Ground-state bootstrap of three coupled Kerr oscillators with two-photon driving

Bosonic modes a, b and c have, with no cut-off on the number of quanta,
  H = a†²a² − 0.25(a†² + a²) + b†²b² − 0.25(b†² + b²) + c†²c² − 0.25(c†² + c²) − 2(a†b + b†a) − 2(b†c + c†b) − 2(a†c + c†a).
Bound its lowest eigenvalue E₀ on both sides.

Bounds, including derived ones, are rounded outwards (lower ones down, upper ones up). Widths and growth factors come from the printed numbers.

Means are taken in a ground state, averaged over (a, b, c) → (−a, −b, −c), (b, c) → (c, b), (a, b) → (b, a) and complex conjugation, so they are real. The equations of motion are
  [a, H] = 2a†a² − 0.5a† − 2b − 2c
  [b, H] = 2b†b² − 2a − 0.5b† − 2c
  [c, H] = 2c†c² − 2a − 2b − 0.5c†
Stationarity, ⟨[O, H]⟩ = 0, gives
  O = a²: 4⟨a†a³⟩ + 2⟨a²⟩ − ⟨a†a⟩ − 4⟨ab⟩ − 4⟨ac⟩ − 0.5 = 0
  O = ab: 2⟨a†a²b⟩ + 2⟨b†ab²⟩ − 2⟨a²⟩ − ⟨b†a⟩ − 2⟨ac⟩ − 2⟨b²⟩ − 2⟨bc⟩ = 0
  O = b²: 4⟨b†b³⟩ − 4⟨ab⟩ + 2⟨b²⟩ − ⟨b†b⟩ − 4⟨bc⟩ − 0.5 = 0
  O = c²: 4⟨c†c³⟩ − 4⟨ac⟩ − 4⟨bc⟩ + 2⟨c²⟩ − ⟨c†c⟩ − 0.5 = 0
No operator lowers the ground energy, so ⟨O†[H, O]⟩ ≥ 0:
  O = a: −2⟨a†²a²⟩ + 0.5⟨a²⟩ + 2⟨b†a⟩ + 2⟨c†a⟩ ≥ 0
  O = a†: 2⟨a†²a²⟩ − 0.5⟨a²⟩ + 4⟨a†a⟩ − 2⟨b†a⟩ − 2⟨c†a⟩ ≥ 0
  O = a†a: ⟨a²⟩ + 2⟨b†a⟩ + 2⟨c†a⟩ ≥ 0
  O = a†b: 2⟨a†²b†a²b⟩ − 2⟨a†b†²ab²⟩ + 2⟨a†b†a²⟩ − 0.5⟨b†a²b⟩ + 0.5⟨a†ab²⟩ + 4⟨a†b†ab⟩ + 2⟨a†c†ab⟩ − 2⟨b†²ab⟩ − 2⟨b†c†ab⟩ − 2⟨b†²b²⟩ + 2⟨b†a⟩ + 0.5⟨b²⟩ + 2⟨c†b⟩ ≥ 0

By themselves, squares O†O with O above degree 2 add nothing, since their leading terms can't cancel. They count in the rows that impose both ⟨O†O⟩ ≥ 0 and ⟨O†[H, O]⟩ ≥ 0. The table has the least and greatest ⟨H⟩ that the constraints allow, for all O up to a degree, from exactly checked semidefinite duals. The width between them is relative to 1.94, the best upper bound's gain over the best coherent state, whose energy is about −15.188.

constraints | free moments | lower | upper | width | seconds
squares only | 20 | −17.30 | none | — | 0.08
both, degree 2 | 33 | −17.27 | −5.58 | 6.0 | 0.2
both, degree 3 | 105 | −17.158 | −16.32 | 0.43 | 3
both, degree 4 | 254 | −17.13128 | −17.00 | 0.068 | 96

A trial state with 18 oscillator states a mode gives E₀ ≤ −17.13075. With constraints left out at degree 3, each bound's distance from the opposite end of the best interval, [−17.13128, −17.13075], grows by the factor in brackets:

restriction | lower | upper
O above degree 2 only annihilates | −17.24 (×4.0) | −5.82 (×14)
O above degree 2 has at most one creation operator | −17.204 (×2.7) | −6.67 (×13)
no O above degree 2 mixes modes | −17.227 (×3.5) | −7.89 (×11)
⟨O†[H, O]⟩ ≥ 0 only to degree 2, stationarity kept | −17.177 (×1.7) | −6.74 (×13)
⟨O†O⟩ only to degree 2 | −17.207 (×2.8) | −15.74 (×1.7)

With ⟨H⟩ at most the trial state's energy, the constraints bound other means, beside uncertified values.

mean of | certified at degree 3 | an optimum with squares only
a†a | [2.456, 2.489] | 2.48
a†²a² | [4.88, 5.03] | 4.94
a†² + a² | [3.79, 3.92] | 3.87
a†b + b†a | [4.820, 4.884] | 4.87
a†b† + ab | [4.13, 4.27] | 4.22
a†b†ab | [5.70, 5.88] | 5.82

The best coherent state, rounded to a = 1.5, b = 1.5 and c = 1.5, gives E₀ ≤ −15.187. The ratio ⟨a†²a²⟩/⟨a†a⟩² is in [0.787, 0.834], so the number distribution is narrower than Poisson's. The covariance of a†a and b†b is negative, in [−0.50, −0.15].